The spin of six strongly repelling electrons on a seven-dot piece of the triangular lattice

The dots, with one orbital each, lie on a triangular grid:

 1   2   3
   4   5   6
     7

The 11 nearest-neighbour bonds are 1–2–3, 4–5–6, 1–4, 2–4, 2–5, 3–5, 3–6, 4–7 and 5–7. The Hamiltonian is H = −t Σ hᵢⱼ + U Σ nᵢ↑nᵢ↓, where hᵢⱼ = Σσ (c†ᵢσ cⱼσ + h.c.) hops along a bond. Here t = 1, so energies are in units of t.

This finite Hubbard model holds six electrons, and E(S) is its lowest energy with total spin S. Which spin does the ground state have at large U, and from which U on can that be proved?

Each U that suffices for the proof is rounded up, as are bounds marked ≤. Ratios come from the printed numbers.

The one-electron levels are −3.44494, −1.27878, −0.61803, 0.57166, 1.25772, 1.61803 and 1.89434. The fully polarized state fills the lowest six, for an energy of −1.8943 at any U. There is one hole, and the product of the matrix elements −t is negative around the loop through dots 1, 2 and 4, so Nagaoka's sign condition fails. Let T be the hopping, P project on states with no doubly occupied dot, and Q = 1 − P. At U = ∞ only PTP is left.

S | multiplets in P | in Q | lowest of T | lowest of PTP
0 | 35 | 455 | −10.6835 | −2.9234
1 | 63 | 525 | −9.4938 | −2.8883
2 | 35 | 105 | −6.9573 | −2.6838
3 | 7 | 0 | −1.8943 | −1.8943

The singlet wins at U = ∞, and since that state feels no repulsion, its energy E* ≈ −2.9234 is an upper bound at every U. For another spin, let γ be the height of PTP above E*, and κ the depth of T below E*, so that Q(H − E*)Q ≥ U − κ. With B = QTP, the Schur complement shows that this spin lies above E* once U > κ + ‖B(PTP − E*)⁻¹B†‖, and more crudely once U > κ + ‖B‖²/γ. For S = 1 the crude value is about 6.5704 + 21.70/0.0351. Keeping all of QHQ gives the exact U at which the spin passes E*. Each value is rounded up and verified (0.4 s in all), and covers every larger U. S = 3 has no states in Q, and stays above E*.

S | κ | γ | ‖B‖² | U that suffices: crude | with the resolvent | with all of QHQ
1 | 6.5704 | 0.0351 | 21.70 | 625 | 605 | 597
2 | 4.0339 | 0.2396 | 15.50 | 68.8 | 67.3 | 61.9

So the ground state is a singlet for every U ≥ 597. The crude test asks for 1.05 times that, and the resolvent for 1.01 times. The singlet's own energy is lower at finite U, and an upper bound found at one U holds for all smaller U. Using it in place of E* extends the proof a step at a time.

from U | E(0) ≤ | first other spin to reach it | proved down to U
597 | −2.9618 | 1 | 285
285 | −3.0038 | 1 | 181
181 | −3.0499 | 1 | 129
129 | −3.1007 | 1 | 97.9
97.9 | −3.1568 | 1 | 77.3
77.3 | −3.2184 | 1 | 62.7
62.7 | −3.2863 | 1 | 51.8
51.8 | −3.3616 | 1 | 43.4

Together these prove S = 0 for all U ≥ 43.4, where we stop. Uncertified values of E(S) − E*, for the spins that depend on U, are:

U | S = 0 | S = 1 | S = 2
10 | −2.058 | −1.789 | −1.053
20 | −1.100 | −0.955 | −0.466
50 | −0.454 | −0.377 | −0.055
100 | −0.229 | −0.173 | 0.090
200 | −0.115 | −0.069 | 0.164
500 | −0.046 | −0.007 | 0.209
1000 | −0.023 | 0.014 | 0.225

Other electron numbers N < 7 go the same way.

N | E* | other S | κ | γ | ‖B‖² | U with the resolvent | with all of QHQ
2 | −5.5519 (S = 0) | 1 | −0.8282 | 0.8282 | 0.00 | 0 | 0
3 | −6.0160 (S = 1/2) | 3/2 | −0.6743 | 0.6743 | 0.00 | 0 | 0
4 | −5.7645 (S = 1) | 0 | 3.6829 | 0.1094 | 21.75 | 145 | 138
4 | the same | 2 | −0.9944 | 0.9944 | 0.00 | 0 | 0
5 | −4.8633 (S = 1/2) | 3/2 | 3.3517 | 0.2969 | 16.49 | 56.2 | 50.6
5 | the same | 5/2 | −1.3509 | 1.3509 | 0.00 | 0 | 0